Three qubits on a triangle with Heisenberg exchange, and one mode with transverse coupling

With Pauli matrices X, Y, Z and an untruncated oscillator a, in units of a's quantum,
H = 1.5(Z₁ + Z₂) + 3Z₃ + 0.5(X₁X₂ + Y₁Y₂ + Z₁Z₂ + X₁X₃ + Y₁Y₃ + Z₁Z₃ + X₂X₃ + Y₂Y₃ + Z₂Z₃) + a†a + 0.8X₂(a + a†).
Bound the ground energy E from below, by sums of squares and by constraints on the ground state's moments.

Bounds are rounded outwards (lower ones down, upper ones up). Gaps and percentages come from the printed numbers, unless stated otherwise.

H is real and commutes with Z₁Z₂Z₃(−1)^(a†a). A Ritz state with up to 10 quanta gives E ≤ −4.99321889, which is S ≈ 0.493 below the uncoupled level at −4.500. Dropping the square A†A with A = 0.8X₂ + a leaves −0.64 + 1.5(Z₁ + Z₂) + 3Z₃ + 0.5(X₁X₂ + Y₁Y₂ + Z₁Z₂ + X₁X₃ + Y₁Y₃ + Z₁Z₃ + X₂X₃ + Y₂Y₃ + Z₂Z₃), so E ≥ −5.1400, a gap of 0.30 S.

Any other squares A†A may be dropped too, if what remains acts on the qubits alone. Letting A combine a, a† and qubit operators of the same symmetry gives −5.0129, closing 87% of that gap. Further terms in A, the best pair first, with the runners-up in brackets:
Z₂Z₃a and Z₂Z₃a†: −4.9978, 97% closed (in their place, the pair with Z₂a would reach about −4.9978 and that with Z₁Z₂Z₃a −4.9992).

Pruned and rounded, such a certificate is H = R + Σ Qᵢⱼvᵢ†vⱼ, with Q positive semidefinite and given by its lower triangle:
v = (X₂, iY₂, X₁Z₂, iY₁Z₂, Z₂X₃, iZ₂Y₃, a, a†),
Q = [0.722; −0.232, 0.189; −0.14, 0.204, 0.253; 0.254, −0.206, −0.226, 0.229; −0.092, 0.123, 0.137, −0.126, 0.294; 0.145, −0.13, −0.134, 0.134, −0.291, 0.296; 0.729, −0.073, 0.084, 0.08, 0.034, 0.035, 0.969; 0.071, −0.073, −0.084, 0.08, −0.034, 0.035, 0, 0.031].
Expanding reproduces H's terms with oscillators, here up to adjoints:
X₂a: 0.729 + 0.071 = 0.8
a†a: 0.969 + 0.031 = 1
iY₂a: 0.073 − 0.073 = 0
X₁Z₂a: 0.084 − 0.084 = 0
iY₁Z₂a: −0.08 + 0.08 = 0
Z₂X₃a: 0.034 − 0.034 = 0
iZ₂Y₃a: −0.035 + 0.035 = 0
What remains is R = −2.014 + 1.048Z₁ + 1.036Z₂ + 2.418Z₃ + 0.092X₁X₂ − 0.008Y₁Y₂ + 0.5(Z₁Z₂ + Z₁Z₃ + Z₂Z₃) + 0.226X₁X₃ + 0.232Y₁Y₃ + 0.254X₂X₃ + 0.21Y₂Y₃, whose lowest eigenvalue gives E ≥ −5.023. This short version closes 80% of the first gap.

Allowing every A that is linear in the oscillator is the same as minimizing ⟨H⟩ over moments of degree 2 with all ⟨A†A⟩ ≥ 0, and gives −4.99344. An eigenstate also has ⟨[H, O]⟩ = 0, which that optimum violates. Of the most violated cases, these four gain most, with shares from unrounded bounds:
[H, iY₁X₂a†a] = 0.8i(Y₁a − Y₁a†) − Z₁a†a + Z₂a†a + 3(X₁X₂a†a − Y₁Y₂a†a) + X₁X₂Z₃a†a − Y₁Y₂Z₃a†a + Y₁Z₂Y₃a†a − Z₁X₂X₃a†a has the mean 0.050. Imposed alone, it closes 53% of what is left.
[H, iY₁X₂Z₃a†a] = 0.8i(Y₁Z₃a − Y₁Z₃a†) + X₁X₂a†a − Y₁Y₂a†a + Y₁Y₃a†a − Z₁Z₃a†a − X₂X₃a†a + Z₂Z₃a†a + 3(X₁X₂Z₃a†a − Y₁Y₂Z₃a†a) has the mean −0.049. Imposed alone, it closes 51% of what is left.
[H, X₁a] = −0.8X₁X₂ − X₁a + 3iY₁a + i(Y₁Z₂a − Z₁Y₂a + Y₁Z₃a − Z₁Y₃a) has the mean 0.025. Imposed alone, it closes 48% of what is left.
[H, X₁Z₃a] = −0.8X₁X₂Z₃ + i(Y₁a − Y₃a) − X₁Z₃a + 3iY₁Z₃a − i(X₁X₂Y₃a − X₁Y₂X₃a − Y₁Z₂Z₃a + Z₁Y₂Z₃a) has the mean −0.025. Imposed alone, it closes 45% of what is left.
A ground state has ⟨O†[H, O]⟩ ≥ 0 as well, since O cannot lower its energy. One case limits the fourth moment:
O = a²: ⟨1.6X₂a†²a + 2a†²a²⟩ ≤ 0.

In the table O runs over the products whose commutator fits the degree, and ⟨Oᵢ†[H, Oⱼ]⟩ is a positive matrix. A row keeps the bound from a subset of its constraints if that came out higher.
constraints | moments | lower bound | gap/S | time
degree 2: squares | 103 | −4.99344 | 4.5e-4 | 40 ms
and [H, O] | 103 | −4.99321890* | 2.0e-8 | 40 ms
and O†[H, O] | 103 | −4.99321890* | 2.0e-8 | 0.9 s
degree 4: squares alone | 251 | −4.99344 | 4.5e-4 | 0.3 s
and O†[H, O] for O = a² | 251 | −4.9932206 | 3.5e-6 | 0.2 s
and [H, O] | 251 | −4.99321890* | 2.0e-8 | 0.2 s
and O†[H, O] | 251 | −4.99321890* | 2.0e-8 | 8 s
*Proved, but the solver was too inaccurate to tell whether these constraints give more.
Squares of degree 4 alone gain nothing, as their quartic terms cannot cancel. The solver's residuals are bounded with the ground state's ‖aᵏψ‖ ≤ 0.8ᵏ, which follows from taking those powers for O. Maximizing ⟨H⟩ under the last row's constraints gives E ≤ −4.993191 with no trial state.

With ⟨H⟩ held below the Ritz bound, the sixth row encloses these moments of the equal mixture of ground states:
moment | first row's optimum (uncertified) | proved
⟨Z₁⟩ | −0.914 | [−0.9048, −0.9047]
⟨Z₂⟩ | −0.507 | [−0.4959, −0.4958]
⟨Z₃⟩ | −0.994 | [−0.9943, −0.9942]
⟨X₁X₂⟩ | −0.283 | [−0.2947, −0.2946]
⟨Y₁Y₂⟩ | −0.112 | [−0.1238, −0.1237]
⟨Z₁Z₂⟩ | 0.433 | [0.4145, 0.4146]
⟨X₁X₃⟩ | 0.034 | [0.0348, 0.0349]
⟨Y₁Y₃⟩ | 0.009 | [0.0103, 0.0104]
⟨Z₁Z₃⟩ | 0.908 | [0.8992, 0.8993]